Temple's bound with a proved gap for a 12-site piece of the triangular lattice in the Hubbard model

The sites, with one orbital each, lie on a triangular grid:

   1   2   3
 4   5       6   7
   8   9  10  11
        12

The 19 nearest-neighbour bonds are 1–2–3, 4–5, 6–7, 8–9–10–11, 1–4, 1–5, 2–5, 3–6, 4–8, 5–8, 5–9, 6–10, 6–11, 7–11, 9–12 and 10–12. The Hamiltonian is H = −t Σ hᵢⱼ + U Σ nᵢ↑nᵢ↓, where hᵢⱼ = Σσ (c†ᵢσ cⱼσ + h.c.) hops along a bond. Here t = 1 and U = 8, so energies are in units of t.

With four electrons and total spin 1, this finite lattice model has 2,145 multiplets, with energies E₀ ≤ E₁ ≤ …. We bound E₀ from both sides, using only products of the Hamiltonian with vectors.

Bounds are rounded outwards: lower ones (including Temple's ρ) down, and upper ones (the mean energies) up. Differences and percentages come from the printed numbers.

Temple's inequality says that a state with mean energy m and variance σ² gives E₀ ≥ m − σ²/(ρ − m), provided that m < ρ ≤ E₁. It follows from ⟨(H − E₀)(H − ρ)⟩ ≥ 0. A Ritz value for E₁ is an upper bound, so it can't serve as ρ. But the repulsion is positive, so no level Eⱼ falls as U grows, and at U = 0 all are known. The one-electron levels are −3.4288, −2.7557, −1.7774, −0.9110, −0.2465, 0.2792, 0.6276, 1.1171, 1.5353, 1.6021, 1.7311 and 2.2269. Listing their occupations from the lowest up, the free triplets begin:

level | occupations | energy
E₀ | 211 | −11.3907
E₁ | 121 | −10.7176
E₂ | 2101 | −10.5243
E₃ | 21001 | −9.8598
E₄ | 1201 | −9.8512
E₅ | 112 | −9.7393

The free E₁ gives ρ = −10.718, but at U = 8 the best trial state has m = −10.3201178, which is above it. So start from E₃ ≥ −9.860 and raise U in steps, with the start and the steps planned from the numerical low spectrum up to the final U. Eⱼ ≥ x means that at most j levels lie below x, so finding i of them in a window under x leaves at most j − i below the window, there and at all larger U. Residuals verify each value to 10⁻⁴ (0.03 s in all, without the planning).

U | known | eigenvalues found below that | conclusion
3.8 | E₃ ≥ −9.860 | −9.8715 | E₂ ≥ −9.872
5.9 | E₂ ≥ −9.872 | −9.88192 | E₁ ≥ −9.883

So ρ = −9.883 is valid at U = 8, whereas such a chain from E₂ is estimated to end near −10.54. The trial states are Lanczos vectors grown from the free ground triplet, which has Σ⟨nᵢ↑nᵢ↓⟩ = 0.02407 + 0.01850 + 0.00331 + 0.02013 + 0.07212 + 0.01400 + 0.00209 + 0.02325 + 0.05132 + 0.02359 + 0.00718 + 0.00827 = 0.26783, and so m ≈ −11.3907 + 8×0.26783. The tridiagonal matrix begins with −9.25, 2.50, −3.30, 0.79, −2.49 on its diagonal and 3.54, 2.22, 4.43, 4.30 beside it. Lehmann's bound is Temple's for the vector of the same Krylov space that makes it highest. Widths are shares of the 1.07 that m gains in all.

Lanczos steps | m ≥ E₀ | σ² | ρ − m | Temple | width | Lehmann | width
0 | −9.248 | 12.6 | −0.635 | no bound | – | no bound | –
1 | −10.233 | 0.355 | 0.350 | −11.25 | 95% | −11.23 | 93%
2 | −10.287 | 0.156 | 0.404 | −10.68 | 37% | −10.56 | 26%
3 | −10.306 | 0.0430 | 0.423 | −10.41 | 9.7% | −10.378 | 6.7%
4 | −10.313 | 0.0267 | 0.430 | −10.376 | 5.9% | −10.346 | 3.1%
6 | −10.3183 | 0.00485 | 0.4353 | −10.330 | 1.1% | −10.3238 | 0.51%
8 | −10.31935 | 0.00222 | 0.43635 | −10.3245 | 0.48% | −10.3209 | 0.14%
10 | −10.31985 | 0.00100 | 0.43685 | −10.3222 | 0.22% | −10.32039 | 0.050%
12 | −10.32005 | 0.000300 | 0.43705 | −10.32074 | 0.064% | −10.32023 | 0.017%
15 | −10.3201118 | 0.000027 | 0.4371118 | −10.320174 | 0.0058% | −10.320138 | 0.0024%
20 | −10.3201178 | 0.0000012 | 0.4371178 | −10.320121 | 0.00030% | −10.320119 | 0.00011%

Taking E₀ ≈ −10.3201178, after two steps the upper bound is off by 0.033 and Temple's by 0.36. The inequality allows the admixed states to sit at ρ, 0.437 above E₀, while their typical excitation energy σ²/(m − E₀) is 0.156/0.033 ≈ 4.7. The numerical E₁ ≈ −9.762 in place of ρ would narrow Temple's last bracket by a factor of 1.28. Temple's last bound is −10.320121, and Lehmann's best gives −10.320119 ≤ E₀ ≤ −10.3201178. This triplet is nondegenerate, with the next at least 0.4371178 higher.